Effective mass along ∇x from the ground state's density, in a tetragonal lattice with space group P4₂22

In the infinite continuum, H = −∇² + (∇²√ρ)/√ρ has ground state √ρ, where

ρ = 1 − 0.2 C₁ + 0.4 C₂ − 0.8 C₃
C₁ = cos x + cos y
C₂ = cos x cos z − cos y cos z
C₃ = sin x sin y sin z

The coordinates are the phases of the reciprocal basis vectors, in which ∇² = ∂x² + ∂y² + 0.75∂z². For small k along ∇x the lowest band is φ|k|². Bound φ = m/m*, which is also a mean-field condensate's superfluid fraction at this density.

Bounds are rounded outwards (lower ones down, upper ones up). Percentages come from the printed numbers.

For periodic u, the state √ρ exp(iκ(x + u)) has energy κ²J, where J = ⟨ρ|∇(x + u)|²⟩ is a mean over the cell. The best u is exact to order κ², so φ = min J. Subdividing the cell proves 0.14 ≤ ρ ≤ 1.86, so φ ≥ 0.14. By Cauchy–Schwarz, any conserved current also gives a lower bound. A uniform one gives φ ≥ 1/⟨1/ρ⟩ ≥ 0.74, and straight streamlines (Leggett) the mean of each line's harmonic mean, φ ≥ 0.83. At fixed x, ρ averages to 1 − 0.2 cos x, so the best u(x) gives the harmonic mean of that, φ ≤ 0.980.

Any u has a residual r = ∇·ρ∇(x + u), and correcting it would lower J by exactly ⟨r (−∇·ρ∇)⁻¹ r⟩. Replacing ρ there by its extremes puts the minimum between J − R/0.14 and J − R/1.86, where R = ⟨r (−∇²)⁻¹ r⟩. These 17 waves are needed, with −∇²f = tf:

wave | t | mean square
f₁ = sin x | 1 | 1/2
f₂ = sin x cos z | 1.75 | 1/4
f₃ = cos x sin y sin z | 2.75 | 1/8
f₄ = sin y sin z | 1.75 | 1/4
f₅ = sin x cos y | 2 | 1/4
f₆ = sin x cos y cos z | 2.75 | 1/8
f₇ = sin 2x | 4 | 1/2
f₈ = sin y sin 2z | 4 | 1/4
f₉ = sin 2x cos z | 4.75 | 1/4
f₁₀ = sin x cos y cos 2z | 5 | 1/8
f₁₁ = cos 2x sin y sin z | 5.75 | 1/8
f₁₂ = cos x sin 2y sin z | 5.75 | 1/8
f₁₃ = sin 2x cos 2z | 7 | 1/4
f₁₄ = sin 2x cos 2y | 8 | 1/4
f₁₅ = cos 2x sin y sin 2z | 8 | 1/8
f₁₆ = cos x sin 2y sin 2z | 8 | 1/8
f₁₇ = sin 2x cos 2y cos 2z | 11 | 1/8

∇x·∇C₁ = −f₁, ∇x·∇C₂ = −f₂ and ∇x·∇C₃ = f₃. So u = 0 has r = 0.2 f₁ − 0.4 f₂ − 0.8 f₃ and R = 0.2²×(1/2)/1 + 0.4²×(1/4)/1.75 + 0.8²×(1/8)/2.75 ≈ 0.07195, giving 0.486 ≤ φ ≤ 0.962, which gains nothing from below. Next vary u in f₁, f₂ and f₃.

−∇·(C₁∇f₁) = f₅ + f₇
−∇·(C₂∇f₁) = −f₆ + f₉
−∇·(C₃∇f₁) = −f₁₁
−∇·(C₁∇f₂) = (7/4) f₆ + (11/8) f₉
−∇·(C₂∇f₂) = −(1/2) f₅ + (1/2) f₇ − (5/4) f₁₀ + (7/8) f₁₃
−∇·(C₃∇f₂) = (3/8) f₈ − (7/8) f₁₅
−∇·(C₁∇f₃) = (7/8) f₄ + (15/8) f₁₁ + (15/8) f₁₂
−∇·(C₂∇f₃) = (5/8) f₈ + (9/8) f₁₅ − (9/8) f₁₆
−∇·(C₃∇f₃) = (1/4) f₇ − (7/16) f₁₃ − (1/2) f₁₄ + (11/16) f₁₇

With coefficients c₁, c₂ and c₃, J = 1 − 0.2 c₁ + 0.2 c₂ + 0.2 c₃ + 0.5 c₁² + 0.4375 c₂² + 0.34375 c₃². Near its minimum, u = 0.2 f₁ − 0.23 f₂ − 0.29 f₃ has J ≈ 0.9281 and
r = 0.0025 f₂ − 0.0025 f₃ − 0.05075 f₄ − 0.006 f₅ − 0.0005 f₆ + 0.028 f₇ + 0.0035 f₈ − 0.14325 f₉ − 0.115 f₁₀ − 0.26875 f₁₁ − 0.10875 f₁₂ + 0.182 f₁₃ + 0.116 f₁₄ + 0.2915 f₁₅ − 0.1305 f₁₆ − 0.1595 f₁₇.
Then R ≈ 0.00720 (its largest parts being 22% from f₁₁, 18% from f₁₅ and 16% from f₁₃), so 0.876 ≤ φ ≤ 0.925. The best u has the symmetry of ∇x·∇ρ, and all such waves up to a cutoff give:

symmetrized waves in u | J ≤ | φ ≥ | φ ≤ | width/(1 − φ) | time
6 with t ≤ 2.75 | 0.928 | 0.878 | 0.924 | 56% | 10 ms
15 with t ≤ 5 | 0.927 | 0.885 | 0.924 | 48% | 1 ms
33 with t ≤ 9 | 0.9204 | 0.9112 | 0.9197 | 10% | 1 ms
76 with t ≤ 16 | 0.9191 | 0.9165 | 0.9189 | 2.9% | 6 ms
168 with t ≤ 26.75 | 0.91868 | 0.91818 | 0.91864 | 0.56% | 7 ms
374 with t ≤ 45.75 | 0.918580 | 0.918520 | 0.918576 | 0.069% | 25 ms
496 with t ≤ 55 | 0.918573 | 0.918543 | 0.918571 | 0.034% | 24 ms

So 1.088647 ≤ m*/m ≤ 1.088681. Second order in ρ − 1 gives 1 − 0.07195, which is provably too high, by about 12% of 1 − φ. Along ∇z, φ lies in [0.9361, 0.9363], so that direction is lighter.

Changing the modulation gives:

ρ | second order | certified φ
1 − 0.1 C₁ + 0.2 C₂ − 0.4 C₃ | 0.9820 | [0.9815, 0.9816]
1 + 0.4 C₂ − 0.8 C₃ | 0.9481 | [0.9428, 0.9429]
1 − 0.2 C₁ − 0.8 C₃ | 0.9509 | [0.9465, 0.9466]
1 − 0.2 C₁ + 0.4 C₂ | 0.9571 | [0.9540, 0.9541]